Ground-state bootstrap of coupled anharmonic modes

On the whole of ℝ⁴, with ħ = 1, H = ½(p_x² + p_y² + p_z² + p_w²) + V and
  V = 0.25x⁴ − y² + y⁴ + 0.25z⁴ − 2w² + w⁴ + 0.5xyzw + 0.1xy²z − 0.1xyz + 0.5yz².
Bound the ground energy E₀ on both sides.

Bounds, including derived ones, are rounded outwards (lower ones down, upper ones up). Widths and growth factors come from the printed numbers.

The ground state is invariant under (x, z) → (−x, −z). The partial derivatives of V are
  V_x = x³ + 0.1y²z + 0.5yzw − 0.1yz
  V_y = 0.2xyz + 0.5xzw + 4y³ − 0.1xz + 0.5z² − 2y
  V_z = 0.1xy² + 0.5xyw + z³ − 0.1xy + yz
  V_w = 0.5xyz + 4w³ − 4w
Stationarity, ⟨[H, O]⟩ = 0, gives
  O = xp_x: ⟨p_x²⟩ = ⟨x⁴⟩ + 0.1⟨xy²z⟩ + 0.5⟨xyzw⟩ − 0.1⟨xyz⟩
  O = yp_y: ⟨p_y²⟩ = 0.2⟨xy²z⟩ + 0.5⟨xyzw⟩ + 4⟨y⁴⟩ − 0.1⟨xyz⟩ + 0.5⟨yz²⟩ − 2⟨y²⟩
  O = zp_z: ⟨p_z²⟩ = 0.1⟨xy²z⟩ + 0.5⟨xyzw⟩ + ⟨z⁴⟩ − 0.1⟨xyz⟩ + ⟨yz²⟩
  O = wp_w: ⟨p_w²⟩ = 0.5⟨xyzw⟩ + 4⟨w⁴⟩ − 4⟨w²⟩
  O = p_y: 0.2⟨xyz⟩ + 0.5⟨xzw⟩ + 4⟨y³⟩ − 0.1⟨xz⟩ + 0.5⟨z²⟩ − 2⟨y⟩ = 0
  O = p_w: 0.5⟨xyz⟩ + 4⟨w³⟩ − 4⟨w⟩ = 0
So E₀ = ⟨ε⟩, with ε = 0.75x⁴ + 0.3xy²z + 1.5xyzw + 3y⁴ + 0.75z⁴ + 3w⁴ − 0.25xyz + 1.25yz² − 2y² − 4w².

Every state has ⟨O†O⟩ ≥ 0, and the ground state also has ⟨O†[H, O]⟩ ≥ 0, as O cannot lower its energy. For O = ∂_x + W, with a polynomial W, these are ⟨P⟩ ≥ 0 and ⟨N⟩ ≥ 0, where
  P = xV_x + W² − W_x, N = ½V_xx − 2WV_x + 0.5|∇W|², and likewise in the other variables.

From below:
  O = ∂_x + 0.6x − 0.1xy − 0.1xw − 0.1yz − 0.1zw: P₁ = x⁴ + 0.01x²y² + 0.02x²yw + 0.01x²w² + 0.12xy²z + 0.54xyzw + 0.02xzw² + 0.01y²z² + 0.02yz²w + 0.01z²w² − 0.12x²y − 0.12x²w − 0.22xyz − 0.12xzw + 0.36x² + 0.1y + 0.1w − 0.6
  O = ∂_y − 0.4 + 0.6y + 0.1x² − 0.4y² − 0.1yw + 0.5z² + 0.1w²: P₂ = 0.01x⁴ − 0.08x²y² − 0.02x²yw + 0.1x²z² + 0.02x²w² + 0.2xy²z + 0.5xyzw + 4.16y⁴ + 0.08y³w − 0.4y²z² − 0.07y²w² − 0.1yz²w − 0.02yw³ + 0.25z⁴ + 0.1z²w² + 0.01w⁴ + 0.12x²y − 0.1xyz − 0.48y³ − 0.12y²w + 1.1yz² + 0.12yw² − 0.08x² − 1.32y² + 0.08yw − 0.4z² − 0.08w² + 0.32y + 0.1w − 0.44
  O = ∂_z + 0.6z + 0.2xw + 0.2yz: P₃ = 0.04x²w² + 0.1xy²z + 0.58xyzw + 0.04y²z² + z⁴ − 0.1xyz + 0.24xzw + 1.24yz² + 0.36z² − 0.2y − 0.6
  O = ∂_w − 0.2 + 0.4w + 0.1x² − 0.2xz + 0.1y² − 0.2yw + 0.1z²: P₄ = 0.01x⁴ − 0.04x³z + 0.02x²y² − 0.04x²yw + 0.06x²z² − 0.04xy²z + 0.58xyzw − 0.04xz³ + 0.01y⁴ − 0.04y³w + 0.02y²z² + 0.04y²w² − 0.04yz²w + 0.01z⁴ + 4w⁴ + 0.08x²w − 0.16xzw + 0.08y²w − 0.16yw² + 0.08z²w − 0.04x² + 0.08xz − 0.04y² + 0.08yw − 0.04z² − 3.84w² + 0.2y − 0.16w − 0.36
  ε − 0.5P₁ − 0.5P₂ − 0.5P₃ − 0.5P₄ = 0.24x⁴ + 0.02x³z + 0.025x²y² + 0.02x²yw − 0.08x²z² − 0.035x²w² + 0.11xy²z + 0.4xyzw + 0.02xz³ − 0.01xzw² + 0.915y⁴ − 0.02y³w + 0.165y²z² + 0.015y²w² + 0.06yz²w + 0.01yw³ + 0.12z⁴ − 0.055z²w² + 0.995w⁴ + 0.02x²w − 0.04xyz + 0.02xzw + 0.24y³ + 0.02y²w + 0.08yz² + 0.02yw² − 0.04z²w − 0.12x² − 0.04xz − 1.32y² − 0.08yw + 0.04z² − 2.04w² − 0.21y − 0.02w + 1
This is −0.9 plus a sum of squares, whose exact Gram blocks have sizes 9 and 2.
Hence E₀ ≥ −0.9.

From above:
  O = ∂_x + 2x: N₅ = −4x⁴ − 0.4xy²z − 2xyzw + 0.4xyz + 1.5x² + 2
  O = ∂_y + 3.3y: N₆ = −1.32xy²z − 3.3xyzw − 26.4y⁴ + 0.66xyz − 3.3yz² + 0.1xz + 19.2y² + 4.445
  O = ∂_z + 2.1z: N₇ = −0.42xy²z − 2.1xyzw − 4.2z⁴ + 0.42xyz − 4.2yz² + 1.5z² + 0.5y + 2.205
  O = ∂_w + 2.6w: N₈ = −2.6xyzw − 20.8w⁴ + 26.8w² + 1.38
  −ε − 0.23N₅ − 0.12N₆ − 0.21N₇ − 0.15N₈ + 0.02V_y = 0.17x⁴ + 0.0386xy²z + 0.187xyzw + 0.168y⁴ + 0.132z⁴ + 0.12w⁴ − 0.0054xyz + 0.01xzw + 0.08y³ + 0.028yz² − 0.345x² − 0.014xz − 0.304y² − 0.305z² − 0.02w² − 0.145y − 1.66345
This is −2.43 plus a sum of squares, whose exact Gram matrix has size 9.
Hence E₀ ≤ 2.43.

Give weight 1 to x, y, z and w and weight 2 to each momentum. Both conditions, for all O up to a total weight, and stationarity, for products of two such O, form a semidefinite program in the moments. Its least and greatest ⟨H⟩ bound E₀, and its duals are checked exactly. The width between the bounds is relative to the zero-point energy, E₀ − min V ≈ 2.84.

constraints | free moments | lower | upper | width | seconds
⟨V⟩ with position moments only | 37 | −1.8225 | none | — | 0.03
weight 2, without ⟨O†[H, O]⟩ ≥ 0 | 33 | −0.65 | none | — | 0.06
weight 2 (19 operators) | 53 | −0.65 | 2.25 | 1.0 | 0.09
weight 3 (55 operators) | 205 | 0.965 | 1.42 | 0.16 | 5

Trial states give E₀ ≤ 1.034 (Hartree product) and E₀ ≤ 1.019 (20 oscillator states a variable).

With constraints left out at weight 3, each bound's distance from the opposite end of the best interval, [0.965, 1.019], grows by the factor in brackets:

restriction | lower | upper
no O above weight 2 mixes three variables | 0.948 (×1.3) | 1.43 (×1.0)
⟨O†O⟩ only to weight 2 | −0.65 (×31) | 2.23 (×2.8)
no O of weight 3 acts on y | 0.51 (×9.4) | 1.78 (×1.8)

The same constraints bound other means. The further columns are uncertified.

mean of | certified at weight 3 | a loose optimum at weight 2, without ⟨O†[H, O]⟩ ≥ 0 | Hartree product state
y | [−0.30, −0.05] | −0.064 | −0.14
w | [−0.6, 0.6] | −0.00020 | 0 within 10⁻⁴
x² | [0.436, 0.522] | 0.83 | 0.46
y² | [0.36, 0.50] | 0.74 | 0.39
z² | [0.45, 0.62] | 0.86 | 0.48
w² | [0.44, 0.81] | 1.13 | 0.58
x²y² | [0.15, 0.30] | 0.62 | 0.18
z²w² | [0.20, 0.56] | 0.98 | 0.28
yw | [−0.20, 0.22] | 0.042 | 0 within 10⁻⁴

The covariance of x² and y² is in [−0.12, 0.15], which leaves its sign open. O = −0.35x + z + 0.06xy + 0.12xw − 0.25yz has zero mean, ⟨O[H, O]⟩ ≤ 0.7052 and ⟨O²⟩ ≥ 0.5395, so E₁ − E₀ ≤ 1.308 (diagonalization gives 0.786). The harmonic approximation min V + ½Σω, with min V ≈ −1.822 and ω ≈ 1.31, 1.95, 3.07, 3.19, gives 2.938, which is provably too high.